Closed-form bounds for a C₁₃H₁₃ radical with one hexagon in the Hubbard model

The molecule is C₁₃H₁₃, with the SMILES [CH2]C1=CC(=C)C(=C)C(=CC=C)C1=C. Its 13 carbons, numbered in that order, have one π orbital each, and the 13 bonds are 1–2–3–4–5, 6–7, 8–9–10–11, 12–13, 2–12, 4–6, 6–8 and 8–12. The Hamiltonian is H = −t Σ hᵢⱼ + U Σ nᵢ↑nᵢ↓, where hᵢⱼ = Σσ (c†ᵢσ cⱼσ + h.c.) hops along a bond. Here t = 1 and U = 8, so energies are in units of t.

We bracket E₀, the lowest energy of this finite lattice model with 13 π electrons, from the bond graph and its spectrum. Working figures are rounded, while bounds come from interval arithmetic.

Bounds are rounded outwards (lower ones down, upper ones up), and working figures to the nearest. Gaps and percentages come from the printed bounds, and a percentage after “at least” is rounded down.

The graph is bipartite, with the seven atoms 1, 3, 5, 6, 9, 11 and 12 on one sublattice and six on the other, so by Lieb's theorem the ground state has spin 1/2. Its adjacency matrix A has one zero eigenvalue, and the others are ±x, where y = x² solves y⁶ − 13y⁵ + 60y⁴ − 123y³ + 110y² − 35y + 3 = 0. So x = 2.38544, 1.65935, 1.61803, 1.19229, 0.61803 and 0.36701. Dropping the repulsion gives E₀ ≥ −2Σx ≥ −15.681.

At half filling the repulsion equals 4Σ(nᵢ − 1)². Give each atom all of its repulsion and half of each hop. Its d neighbours act as one orbital with hopping √d/2, so that star's lowest energy is 2 − √(4 + d). With five of degree 1, three of degree 2 and five of degree 3, E₀ ≥ −5×0.2361 − 3×0.4495 − 5×0.6458 = −5.7580.

Langer and Mattis's bound splits H − 26 by spin, into two copies of Tσ + 2Σsᵢ(nᵢσ − ½), where Tσ is one spin's hopping and sᵢ = 2nᵢ,−σ − 1 = ±1 is conserved. With s the diagonal matrix of those signs, each is at least −½tr√(A² + 4 − 2(As + sA)). Changing sign on one sublattice reverses only the last term, so by concavity it can be dropped:
E₀ ≥ 26 − tr√(A² + 4) ≈ 26 − 2(3.1129 + 2.5987 + 2.5726 + 2.3284 + 2.0933 + 2.0334) − 2 = −5.4786, and the certified bound is E₀ ≥ −5.479.

Counting closed walks avoids the eigenvalues. From tr A² = 26, Jensen's inequality gives E₀ ≥ 26 − 13√(2 + 4) ≥ −5.844. The graph has 13 bonds, 18 two-bond paths, 23 three-bond paths, five three-armed stars and one 6-cycle, so tr A⁴ = 2×13 + 4×18 = 98 and tr A⁶ = 2×13 + 12×18 + 6×23 + 12×5 + 12×1 = 452. The Gauss rule with these moments of y = x² has nodes at the roots of 299y² − 1664y + 1074, 0.7452 and 4.8200, with weights 8.9968 and 4.0032. It can only overestimate √(y + 4), whose fourth derivative is negative, so E₀ ≥ −5.488, which recovers 98% of the 0.365 that Jensen lost.

For upper bounds, let the two spins fill the negative levels of −A with opposite staggered potentials ±Δ. At Δ = 3.8, with ω = √(x² + Δ²), each eigenvalue ±x contributes −x²/ω to the hopping energy and Δ/ω to the total staggered moment.

x | eigenvalues | ω | x²/ω | Δ/ω
2.38544 | 2 | 4.48668 | 1.26827 | 0.84695
1.65935 | 2 | 4.14650 | 0.66404 | 0.91644
1.61803 | 2 | 4.13014 | 0.63388 | 0.92007
1.19229 | 2 | 3.98266 | 0.35694 | 0.95414
0.61803 | 2 | 3.84993 | 0.09921 | 0.98703
0.36701 | 2 | 3.81768 | 0.03528 | 0.99537
0.00000 | 1 | 3.80000 | 0.00000 | 1.00000

The hopping energy is −6.11524, and the moment per atom is m = 0.941538. Each atom's double occupancy is (1 − mᵢ²)/4, and uneven moments only lower the total, so this spin-density wave's repulsion is at most 26(1 − m²) ≈ 2.95116, and E₀ ≤ −3.164. A self-consistent unrestricted determinant reaches −3.180, with |n↑ − n↓| = 0.97 (1, 5, 7, 11, 13), 0.94 (3, 9, 10) and 0.91 (2, 4, 6, 8, 12) on the atoms in brackets.

A product of singlets puts the two-electron ground state on 2–3, 4–5, 6–7, 8–9, 10–11 and 12–13 (4 − √20 = −0.4721 each), and leaves one electron on atom 1. The other seven bonds average to zero, so E₀ ≤ −2.832.

With the unrestricted determinant, −5.479 ≤ E₀ ≤ −3.180, a gap of 72% of that state's binding energy from separate atoms. A matrix-product state of bond dimension 200 reaches −4.140, so at least 41% of that gap is on the upper side. Redoing the closed-form constructions at other U gives:

U | E₀ ≥ | ≤ spin-density wave | ≤ product of singlets | gap to the best of these
0.5 | −14.286 | −14.065 | −10.593 | 1.6%
1 | −13.086 | −12.469 | −9.369 | 4.9%
2 | −11.144 | −9.521 | −7.416 | 17%
4 | −8.446 | −5.890 | −4.970 | 43%
16 | −3.082 | −1.613 | −1.477 | 91%